How a potential on C8 polarizes the rest of [4]radialene

[4]Radialene, C₈H₈, is the planar ring C(CH₂)–C(CH₂)–C(CH₂)–C(CH₂), numbered 1 to 4 in that order, with C5 on C1, C6 on C2, C7 on C3 and C8 on C4. The ring atoms lie on a circle in the yz plane, with z pointing from its centre to C1 and numbers increasing from +z towards +y, and outside bonds are radial (120° angles within substituents). Its bonds, and their symmetric copies, are C1–C2 = 1.50, C1–C5 = 1.34 and C–H = 1.09 Å. Ĥ is the Coulomb Hamiltonian of 8 π electrons (48 more are frozen) in 8 orbitals: π₁² π₂² π₃² π₄² of Hartree–Fock (RHF) in cc-pVDZ, and the 4 virtual π combinations closest to the STO-3G space. Its rounded integrals define a finite-basis problem, not the continuum one. Energies are in Eh, with totals counted from E(RHF) = −307.511 Eh. The Fock levels are π₁ −0.514, π₂ −0.371, π₃ −0.371, π₄ −0.297, π₅ 0.155, π₆ 0.293, π₇ 0.293 and π₈ 0.483. Percentages are uncertified weights of vectors in excitations i → a of the RHF determinant (only the largest are listed).

ψ is the lowest of 492 ¹Ag states (in D₂h), with energy E₀. Let O_b be the number of π electrons on atom b, in Löwdin-orthogonalized projections of the valence STO-3G functions. Adding −εO_a to Ĥ, where a is C8, changes ⟨O_b⟩ by εR_b to first order. Bound R_b, first when b is C5. Bounds are rounded outwards. Widths are taken from the printed bounds; other table entries, intermediate steps and diagnostics use unrounded values.

As an exception, the self-response's ratio to the uncoupled one comes from the printed numbers. Its range is rounded outwards.

R_b = 2⟨f|K⁻¹|g⟩, where K = Ĥ − E₀, and f and g are the parts of O_aψ and O_bψ orthogonal to ψ. An untimed diagonalization, then verified, supplies ψ and the gap in K ⪰ Δ for each symmetry in which f has a part:
symmetry | states | lowest state | Δ | f consists of | ‖f‖ | ‖g‖ | ⟨f, g⟩
¹Ag | 491 | 34% π₄² → π₅² | 0.333 | 45% π₂ → π₆ and 25% π₄ → π₅ | 0.3931 | 0.3931 | −0.0238
¹B₂u | 432 | 35% π₂ → π₅ | 0.306 | 35% π₂ → π₅ and 32% π₄ → π₆ | 0.402 | 0 | 0

For any x and y, with residuals r = f − Kx and s = g − Ky, J = ⟨f, y⟩ + ⟨x, s⟩ is off by ⟨r|K⁻¹|s⟩. As ‖2K⁻¹ − 1/Δ‖ ≤ 1/Δ, R_b lies in 2J + (⟨r, s⟩ ± ‖r‖‖s‖)/Δ, summed over symmetries (Barnsley–Robinson). With x = y = 0 this is (−0.02381 ± 0.3931×0.3931)/0.333 ≈ [−0.54, 0.40]. Taking x = f/ω, with f's mean excitation energy ω = 0.479 and 0.458, and y likewise, gives −0.1913 + (−0.002634 ± 0.09071×0.09071)/0.333 ≈ [−0.224, −0.174]. Later rows make J stationary in larger spaces: the span of O_cψ over all atoms c, or excitations of the determinant. Widths are relative to the uncertified R_b = −0.210.
x and y | dimension | ms | 2J | centre shift | ± | R_b | relative width | R_a
x = y = 0 | 0 | 2 | 0 | −0.072 | 0.464 | [−0.54, 0.40] | 448% | [0.00, 1.99]
x ∝ f, y ∝ g | 2 | 2 | −0.1913 | −0.0079 | 0.0247 | [−0.224, −0.174] | 24% | [1.35, 1.46]
span of all O_cψ | 5 | 2 | −0.2048 | −0.004 | 0.0081 | [−0.217, −0.200] | 8.1% | [1.398, 1.429]
singles | 10 | 4 | −0.176 | −0.034 | 0.262 | [−0.48, 0.06] | 257% | [1.08, 2.18]
up to doubles | 86 | 4 | −0.179 | −0.034 | 0.251 | [−0.47, 0.04] | 243% | [1.11, 2.16]
up to triples | 298 | 4 | −0.2101 | 0.0023 | 0.0288 | [−0.237, −0.178] | 28% | [1.39, 1.51]
up to quadruples | 624 | 6 | −0.2102 | 0.0022 | 0.023 | [−0.231, −0.185] | 22% | [1.399, 1.488]
up to quintuples | 836 | 9 | −0.2098 | 0.00029 | 0.00073 | [−0.2103, −0.2087] | 0.76% | [1.4135, 1.4161]

Pooling the symmetries, with one gap and total norms, would make the doubles' interval 1.5 times as wide. The 5 vectors made from the correlated ψ give an interval 30 times narrower than the 86 excitations of the determinant.

For all atoms, beside the uncertified sum over uncoupled RHF orbitals:
b | bonds from C8 | ⟨f, g⟩ | uncoupled | x ∝ f, y ∝ g | span of all O_cψ | up to quintuples | first of all the trial spaces to fix the sign
C8 | 0 | 0.3161 | 1.662 | [1.35, 1.46] | [1.398, 1.429] | [1.4135, 1.4161] | x ∝ f, y ∝ g
C4 | 1 | −0.2780 | −1.296 | [−1.154, −1.059] | [−1.129, −1.101] | [−1.1146, −1.1121] | x ∝ f, y ∝ g
C1, C3 | 2 | 0.0068 | 0.020 | [0.039, 0.091] | [0.063, 0.079] | [0.0688, 0.0704] | x ∝ f, y ∝ g
C2 | 3 | 0.0030 | −0.008 | [−0.016, 0.078] | [0.016, 0.043] | [0.0290, 0.0315] | span of all O_cψ
C5, C7 | 3 | −0.0238 | −0.202 | [−0.224, −0.174] | [−0.217, −0.200] | [−0.2103, −0.2087] | x ∝ f, y ∝ g
C6 | 4 | −0.0071 | 0.005 | [−0.12, −0.01] | [−0.069, −0.038] | [−0.0532, −0.0506] | x ∝ f, y ∝ g

Alternation of the sign with the number of bonds provably fails at C2 and C6. The uncoupled estimate has the wrong sign at C2 and C6. By the best bounds on R_a, the self-response is 0.85 to 0.86 times the uncoupled one.